Casimir bounds for spins 2 on a polyhedron of 7 triangles, 3 quadrilaterals and 1 pentagon

All 10 sites have spin s = 2. H = Σ J Sᵢ·Sⱼ over 19 bonds:
J = 4 on 1–2, 1–3, 2–8, 3–4, 4–5, 5–7, 6–7, 6–10, 7–8, 8–9, 9–10
J = −1 on 1–10, 2–3, 2–9, 3–5, 4–10, 5–6, 7–10, 8–10
Bound E₀, the lowest of its 9,765,625 energies, by splitting H into solvable pieces.

Bounds are rounded outwards (lower ones down, upper ones up). Gaps, the slack and its shares come from the printed numbers.

If H is a sum of pieces, E₀ is at least the sum of their lowest eigenvalues. S(A) sums the spins on the sites A, so S(A)² = Σ s(s+1) + 2Σ Sᵢ·Sⱼ. Two such spins of sizes a and b, coupled to c (written a ⊗ b → c), have S(A)·S(B) = [c(c+1) − a(a+1) − b(b+1)]/2. Images are under (1 4)(2 5)(6 9)(7 8).

Minimizing each bond, E₀ ≥ −11×4×2×(2 + 1) − 8×2×2 = −296. That would need S₇·S(5,6,8) = −3×6 = −18, below its minimum −14.

A star is a site with some of its neighbours. A linear program shares the couplings among stars:
  2 S₇·S(5,6,8) ≥ −2×2×(6 + 1) = −28; likewise S₈·S(2,7,9)
  4 S₁·S(2,3) ≥ −4×2×(4 + 1) = −40; likewise S₄·S(3,5)
  2 S₇·S(5,6) ≥ −2×2×(4 + 1) = −20; likewise S₈·S(2,9)
  4 S₁₀·S(6,9) ≥ −4×2×(4 + 1) = −40
  −S₁·S₁₀ ≥ −2×2 = −4; likewise S₄·S₁₀
  −S₂·S₃ ≥ −2×2 = −4; likewise S₃·S₅
  −S₂·S₉ ≥ −2×2 = −4; likewise S₅·S₆
  −S₇·S₁₀ ≥ −2×2 = −4; likewise S₈·S₁₀
Pairs in several pieces get their full J: 2×2 = 4 on 2–8, 6–7, 7–8 (and pairs equivalent by symmetry). So E₀ ≥ −2×28 − 2×40 − 2×20 − 40 − 2×4 − 2×4 − 2×4 − 2×4 = −248. Triangles such as S(1,2,3)² gain nothing. Bicliques such as S(2,10)·S(1,8,9) gain nothing.

Any state's mean energy bounds E₀ from above. A collinear state with 2, 3, 5, 6, 9 down frustrates 7–8 and gives −10×16 − 8×4 + 16 = −176. In a coupled state Sᵢ acts as gᵢS(A) (projection theorem), with g = 1 at first. Joining A to B adds the energy K times the product S(A)·S(B), where K = Σ J gᵢgⱼ over the bonds between them:
  Align S(1,10) to 4: g = 1/2, inner bonds −1×4 = −4.
  Align S(2,9) to 4: g = 1/2, inner bonds −1×4 = −4.
  Align S(5,6) to 4: g = 1/2, inner bonds −1×4 = −4.
  S(5,6) with S₇, 4 ⊗ 2 → 2: product (6 − 20 − 6)/2 = −10, K = 2×4×(1/2) = 4, energy −40; g scales by (20 − 10)/6 = 5/3 and −2/3.
  S₃ with S(5,6,7), 2 ⊗ 2 → 4: product (20 − 6 − 6)/2 = 4, K = −1×(5/6) = −5/6, energy −10/3; g scales by 1/2 and 1/2.
  S(2,9) with S₈, 4 ⊗ 2 → 2: product (6 − 20 − 6)/2 = −10, K = 2×4×(1/2) = 4, energy −40; g scales by (20 − 10)/6 = 5/3 and −2/3.
  S(1,10) with S(2,8,9), 4 ⊗ 2 → 2: product (6 − 20 − 6)/2 = −10, K = 2×4×(1/2)×(5/6) − 1×(−2/3)×(1/2) = 11/3, energy −110/3; g scales by (20 − 10)/6 = 5/3 and −2/3.
  S(1,2,8,9,10) with S₄, 2 ⊗ 2 → 4: product (20 − 6 − 6)/2 = 4, K = −1×(5/6) = −5/6, energy −10/3; g scales by 1/2 and 1/2.
  S(1,2,4,8,9,10) with S(3,5,6,7), 4 ⊗ 4 → 0: product (0 − 20 − 20)/2 = −20, K = 2×4×(5/12)×(1/2) − 1×(−5/18)×(1/2) + 4×(1/2)×(1/2) + 4×(−1/3)×(2/9) + 4×(5/12)×(5/12) − 1×(−1/3)×(5/12) = 361/108, energy −1805/27.
So E₀ ≤ −3×4 − 2×40 − 2×10/3 − 110/3 − 1805/27 = −5459/27, with S = 0.

method | certified E₀ | relative gap to −211.25
19 bonds | ≥ −296.00 | 40%
+ 128 stars | ≥ −248.00 | 17%
+ 7 triangles | ≥ −248.00 | 17%
+ 11 bicliques | ≥ −248.00 | 17%
+ mixtures of S(A)², S(B)², S(A)·S(B) (1 s) | ≥ −223.74 | 5.9%
SDP, ⟨O†O⟩ ≥ 0 for O linear in the spins (25 moments, <0.1 s) | ≥ −270.82 | 28%
SDP, O quadratic (560 moments, 0.4 s) | ≥ −213.62 | 1.1%
collinear | ≤ −176.00 | 17%
coupled | ≤ −202.18 | 4.3%
matrix-product state (80 multiplets kept, S = 0, 1 s) | ≤ −211.25 | 0

Uncertified ⟨Sᵢ·Sⱼ⟩, averaged over images, in the matrix-product state (coupled state in brackets): −4.56 (−4.17) on 1–2, −4.72 (−4.58) on 1–3, 3.46 (3.67) on 1–10, 3.25 (3.06) on 2–3, −4.83 (−5.00) on 2–8, 3.79 (4.00) on 2–9, −4.91 (−5.00) on 6–7, −4.25 (−3.82) on 6–10, 0.45 (1.48) on 7–8, 2.92 (3.06) on 7–10. The last split's slack, −211.25 + 248 = 36.75, divides among its pieces by how far their means in that state (from unrounded correlations) exceed their minima:
piece | mean | minimum | share with images
2 S₇·S(5,6,8) | −18.6 | −28 | 51%
4 S₁₀·S(6,9) | −34.0 | −40 | 16%
4 S₁·S(2,3) | −37.1 | −40 | 16%
−S₇·S₁₀ | −2.9 | −4 | 6%
−S₂·S₃ | −3.25 | −4 | 4%
−S₁·S₁₀ | −3.46 | −4 | 3%
2 S₇·S(5,6) | −19.49 | −20 | 3%
−S₂·S₉ | −3.79 | −4 | 1%